Two-electron density-matrix bounds for triplet CoB, (12e, 10o)

The bond length is set to 1.67 Å. H is the Coulomb Hamiltonian of 12 electrons in the 10 natural orbitals of a ³A₁ CASSCF/cc-pVDZ solution, with 10 inner orbitals (6 a₁, 2 b₁, 2 b₂) kept full. This finite model is defined by its integrals in double precision, and its lower bounds say nothing about the continuum.

Orbitals (C2v labels; main atomic weights):
1 (a₂): Co 3dδ
2 (a₁): σ on B; B 2s 87%
3 (a₁): σ; Co 3d 77%, B 2p 16%
4 (b₁), 5 (b₂): π; Co 3d 79%, B 2p 20%
6 (a₁): σ; Co 4s 67%, B 2p 19%
7 (a₁): Co 3dδ
8 (b₁), 9 (b₂): π*; B 2p 72%, Co 3d 20%
10 (a₁): σ*; B 2p 57%, Co 4s 21%

The determinant Φ with occupations |2222211000⟩ and unpaired spins up lies at −1405.7591 hartree. E is H's lowest triplet eigenvalue, in millihartree (mEh) from there, and −E will be called the correlation energy. How closely does each positivity condition bound E, and what does it forbid?

Energy bounds are rounded outwards (lower ones down, upper ones up). The gaps and percentages that follow come from the printed numbers, and are rounded down where marked ≥.

⟨H⟩ is linear in the one- and two-electron density matrices (the moments), so its minimum under conditions that every state obeys is a lower bound, here certified in interval arithmetic. The minimizing moments are called the optimum. With annihilators a, occupations n = a†a and their total N, ⟨B†B⟩ ≥ 0 for any linear combination B of monomials aa (D), a†a† (Q) or a†a (G). For aaa (T1) or a†aa (T2), the three-electron terms cancel in ⟨B†B + BB†⟩ ≥ 0. With S_z = S = 1, the sum rules are ⟨X(N↑ − 7)⟩ = ⟨X(N↓ − 5)⟩ = ⟨XS₊⟩ = 0 for X = 1 or a†a. They fix 21 ↑↑, 35 ↑↓ and 10 ↓↓ electron pairs, and 3, 15 and 10 hole pairs. The 1,968 distinct moments fill blocks of these sizes.
operators | A₁ | A₂ | B₁ | B₂
D, Q, ΔS_z = 0 | 34 | 18 | 24 | 24
D, Q, ΔS_z = ±1 | 12 | 9 | 12 | 12
G, ΔS_z = 0 | 68 | 36 | 48 | 48
G, ΔS_z = ±1 | 34 | 18 | 24 | 24
T1, ΔS_z = ±1/2 | 117 | 105 | 114 | 114
T1, ΔS_z = ±3/2 | 24 | 32 | 32 | 32
T2, ΔS_z = ±1/2 | 401 | 325 | 362 | 362
T2, ΔS_z = ±3/2 | 117 | 105 | 114 | 114

H couples Φ by V = 312 mEh to a function with occupations |2221111110⟩ that lies Δ = 997 above it, so those two alone reach about Δ/2 − √(V² + Δ²/4) = −90. Full CI (5,154 ³A₁ functions) gives a state Ψ with the leading weights |2222211000⟩ 0.787, |2221111110⟩ 0.026, |2220211200⟩ 0.021, |2222011020⟩ 0.021, |2211211101⟩ 0.021, |2212111011⟩ 0.021 and occupations 1.995, 1.969, 1.889, 1.855, 1.855, 1.011, 1.005, 0.154, 0.154, 0.112. Another triplet lies only about 4.4 mEh higher, so an optimum may resemble a mixture of states more than Ψ. Ψ proves E ≤ −267.25 and is numerically exact, so a lower bound's gap to that is its own slack. Among cheaper upper bounds, CISD (215 functions) gives −217, CISDT (1,123 functions) gives −237 and CISDTQ (2,906 functions) gives −257.2, with excitations counted by orbital occupations.

In the ladder, Pauli caps each spin orbital at one electron. An eigenvalue is the least value of a condition's mean square over B with coefficients of norm 1, and the last column has those below −10⁻⁵ of the next two conditions, at each optimum.
conditions | E ≥ | gap | gap over −E | seconds | eigenvalues
D | −11733 | 11465.75 | 4290% | 4.2 | Q −5.0, G −31
D+Pauli | −10186 | 9918.75 | 3711% | 4.0 | Q −1.0, G −9.0
DQ | −3316 | 3048.75 | 1141% | 4.1 | G −2.9, T1 −0.50
DG | −346.0 | 78.75 | 29% | 4.8 | Q −0.17, T1 −0.15
DQG | −311.7 | 44.45 | 17% | 5.6 | T1 −0.033, T2 −0.059
DQG+T1 | −298.1 | 30.85 | 12% | 10 | T2 −0.024
DQG+T2 | −272.70 | 5.45 | 2.0% | 72 | –
DQG+T1+T2 | −272.70 | 5.45 | 2.0% | 77 | –

D alone lets orbital 3 [σ] hold 5.17 electrons, and Pauli closes 13% of the D gap.

The D+Pauli optimum violates Q, for example on orbitals 8, 9 [π*]. For B = a†₈↑a†₉↑, B†B = (1−n₈↑)(1−n₉↑) = 1 − n₈↑ − n₉↑ + n₈↑n₉↑ has the mean 0.857 in Ψ, but −1.000 in that optimum. In all, Q closes 69% of the D+Pauli gap. Imposing this inequality alone gives E ≥ −10176, or 0.1% of the gain from Q. All of Q on these 2 orbitals gives E ≥ −10143, or 0.6% of that gain.

The DQ optimum violates G, for example on orbitals 1 [Co 3dδ], 2 [σ on B] and 10 [σ*]. Take B₁ = a†₁↓a₂↓ and B₂ = a†₁↓a₁₀↓.
rounded mean of | Ψ | DQ
B₁†B₁ = (1−n₁↓)n₂↓ = n₂↓ − n₁↓n₂↓ | 0.003 | −0.078
B₂†B₂ = (1−n₁↓)n₁₀↓ = n₁₀↓ − n₁↓n₁₀↓ | 0.001 | −0.220
B₁†B₂ = (1 − n₁↓)a†₂↓a₁₀↓ | 0.000 | 0.645
The last column's −0.220 for B₂ is already impossible, and the cross term makes it worse. For B = B₁ − B₂, ⟨B†B⟩ = −0.078 − 0.220 − 2×0.645 = −1.588, against 0.004 in Ψ. In all, G closes 99% of the DQ gap. Imposing this 2×2 block alone gains next to nothing. All of G on these 3 orbitals gains next to nothing.

The DG optimum violates Q, for example on orbital 1 [Co 3dδ]. For B = a†₁↑a†₁↓, B†B = (1−n₁↑)(1−n₁↓) = 1 − n₁↑ − n₁↓ + n₁↑n₁↓ has the rounded mean 0.000 in Ψ, but −0.034 in that optimum. In all, Q closes 44% of the DG gap. Imposing this inequality alone gains next to nothing.

The DQG optimum violates T1, for example on orbitals 2 [σ on B] and 8, 9 [π*]. For B = a₉↑a₈↑a₂↓ (braces are anticommutators), {B†, B} = n₂↓n₈↑n₉↑ + (1−n₂↓)(1−n₈↑)(1−n₉↑) = 1 − n₂↓ − n₈↑ − n₉↑ + n₂↓n₈↑ + n₂↓n₉↑ + n₈↑n₉↑ has the mean 0.018 in Ψ, but −0.010 in that optimum. In all, T1 closes 31% of the DQG gap. Imposing this inequality alone gains next to nothing. All of T1 on these 3 orbitals gains next to nothing.

The DQG optimum violates T2, for example on orbitals 5 [π] and 8, 9 [π*]. For B = a†₈↑a₉↓a₅↓, {B†, B} = n₅↓(1−n₈↑)n₉↓ + (1−n₅↓)n₈↑(1−n₉↓) = n₈↑ − n₅↓n₈↑ + n₅↓n₉↓ − n₈↑n₉↓ has the mean 0.008 in Ψ, but −0.004 in that optimum. In all, T2 closes 88% of the DQG gap. Imposing this inequality alone gains next to nothing. All of T2 on these 3 orbitals gains next to nothing.

The DQG+T1 optimum violates T2, for example on orbitals 1 [Co 3dδ], 3, 6 [σ] and 7 [Co 3dδ]. Take B₁ = a†₃↑a₇↓a₁↓ and B₂ = a†₆↑a₇↓a₁↓.
rounded mean of | Ψ | DQG+T1
{B₁†, B₁} = n₁↓(1−n₃↑)n₇↓ + (1−n₁↓)n₃↑(1−n₇↓) = n₃↑ − n₁↓n₃↑ + n₁↓n₇↓ − n₃↑n₇↓ | 0.0024 | 0.0040
{B₂†, B₂} = n₁↓(1−n₆↑)n₇↓ + (1−n₁↓)n₆↑(1−n₇↓) | 0.0014 | −0.0003
{B₁†, B₂} = −[n₁↓n₇↓ − (1−n₁↓)(1−n₇↓)]a†₆↑a₃↑ = (1 − n₁↓ − n₇↓)a†₆↑a₃↑ | 0.0000 | −0.0041
The last column's −0.0003 for B₂ is already impossible, and the cross term makes it worse. For B = B₁ + B₂, ⟨B†B + BB†⟩ = 0.0040 − 0.0003 − 2×0.0041 = −0.0045, against 0.0038 in Ψ. In all, T2 closes 82% of the DQG+T1 gap. Imposing this 2×2 block alone gains next to nothing. All of T2 on these 4 orbitals gains next to nothing.

The optima's moments, here and above, are uncertified. In this selection, n with no arrow counts both spins, and S is an orbital's spin.
rounded mean of | Ψ | DQG+T1+T2 | DQG+T1 | DQG | DQ
n₁ | 1.995 | 1.949 | 1.829 | 1.793 | 1.488
n₂ | 1.969 | 1.966 | 1.945 | 1.916 | 1.426
n₃ | 1.889 | 1.880 | 1.850 | 1.847 | 1.061
n₄, n₅ | 1.855 | 1.846 | 1.817 | 1.811 | 1.051
n₆ | 1.011 | 1.013 | 1.036 | 1.056 | 1.437
n₇ | 1.005 | 1.050 | 1.167 | 1.201 | 1.396
n₈, n₉ | 0.154 | 0.165 | 0.200 | 0.209 | 1.007
n₁₀ | 0.112 | 0.121 | 0.139 | 0.147 | 1.076
a†₈↑a†₈↓a₄↓a₄↑ | −0.151 | −0.154 | −0.174 | −0.176 | −0.038
a†₁₀↑a†₁₀↓a₃↓a₃↑ | −0.106 | −0.109 | −0.129 | −0.137 | −0.073
a†₈↑a†₈↓a₂↓a₂↑ | −0.054 | −0.055 | −0.080 | −0.099 | 0.000
S₆·S₇ | 0.229 | 0.215 | 0.172 | 0.160 | 0.062
S₄·S₈ | −0.036 | −0.035 | −0.035 | −0.033 | 0.378

So −272.70 ≤ E ≤ −267.25. CISD provably holds at least 217/311.7 ≥ 69.6% of the correlation energy by DQG, and 217/272.70 ≥ 79.5% by DQG+T1+T2.